A one-dimensional complex ABC with contact forces

The real line holds one particle A of mass 2 and charge −1, one particle B of mass 1 and charge −1 and one particle C of mass 4 and charge 2. H = Σpᵢ²/2mᵢ + Σgᵢⱼδ(xᵢ − xⱼ) over three pairs (ħ = 1), with the charges' products g(AB) = 1, g(AC) = −2 and g(BC) = −2. Is ABC stable, and where is the bottom E of its spectrum?

Decimal bounds, including those on the margin of stability, are rounded outwards (lower ones down, upper ones up). Percentages come from the printed bounds.

A pair of reduced mass μ has the cusp exp(−κ|x|), with κ = −μg: κ(AB) = −1 × 2/3 = −2/3, κ(AC) = 2 × 4/3 = 8/3 and κ(BC) = 2 × 4/5 = 8/5. So AC is bound at −½ × 8/3 × 2 = −8/3 and BC is bound at −½ × 8/5 × 2 = −8/5.

Hall–Post: the internal kinetic energy is the sum of the pairs' relative ones with weights (mᵢ + mⱼ)/7, and each weight divides that pair's energy. Dropping the AB repulsion leaves E ≥ −(8/3)/(6/7) − (8/5)/(5/7) = −1204/225 ≥ −5.3512.

Barta: E is at least the least Hψ/ψ of any positive ψ. The product ψ of the three cusps cancels every δ, and decays in each gap at the rate a = Σκ of the pairs spanning it. With vᵢ = −∂ᵢ ln ψ/mᵢ, the three orderings up to reflection have
ordering | a | v | Hψ/ψ = −Σ½mv² | probability
ABC | 2, 64/15 | −1, −34/15, 16/15 | −1 − 578/225 − 512/225 = −263/45 | 7/54
ACB | 2, 14/15 | −1, 4/15, 14/15 | −1 − 32/225 − 98/225 = −71/45 | 16/27
BAC | 14/15, 64/15 | −14/15, −5/3, 16/15 | −98/225 − 25/9 − 512/225 = −247/45 | 5/18
The least value, in ABC, proves E ≥ −263/45 ≥ −5.8445. The probabilities go as 1/Πa, and averaging gives E ≤ −1303/405 ≤ −3.2172.

The v need not be a gradient. Squaring ∂ᵢ + mᵢvᵢ proves E ≥ −max Σ½mv² whenever the separation speeds of two neighbours, before and after their exchange, add up to at least −2g: −2 for AB, 4 for AC and 4 for BC. The optimum rounds to this, with v reversed and negated in mirror images.
ordering | v | Σ½mv²
ABC | −0.61, −1.96, 0.8 | 3.5729
ACB | −1.45, 0.33, 1.57 | 3.55275
BAC | −0.71, −1.36, 0.86 | 3.58085
In ACB, for instance, AC has 1.78 + 2.22 = 4 with CAB and CB has 1.24 + 2.76 = 4 with ABC. Hence E ≥ −3.58085.

For an upper bound, let the rate in a gap depend freely on the two groups that it separates: a = 2.4 for A–BC, 1.2 for B–AC and 3.9 for C–AB.
ordering | probability | v | Σ½mv² | contacts Σga
ABC | 0.1600 | −1.2, −1.5, 0.975 | 4.466 | 2.4 − 7.8 = −5.4
ACB | 0.5200 | −1.2, 0.3, 1.2 | 2.340 | −4.8 − 2.4 = −7.2
BAC | 0.3200 | −1.2, −1.35, 0.975 | 4.444 | 1.2 − 7.8 = −6.6
The unrounded entries give E ≤ −3.3666, and sums of 3, 8 and 24 such functions give −3.3950, −3.4254 and −3.4329 (0.64 s).

Against E ≤ −3.4329, relative gaps are 56% for Hall–Post, 70% for Barta and 3.9% for the unrounded v, whose bound is −3.5672 (10 ms). Dropping the AB repulsion lowers that to −4.336. Uncertified, the optimum's multipliers (and the trial state) give probability 0.427 (0.490) to ACB, 0.362 (0.342) to BAC and 0.211 (0.168) to ABC, while ⟨δ⟩ is 0.52 (0.69) for AB, 2.48 (2.51) for AC and 1.34 (1.27) for BC.

Thresholds are −8/3 for B + AC, −8/5 for A + BC and 0 for C + AB. So ABC is stable, by at least 0.7662 and at most 0.9006, against B + AC.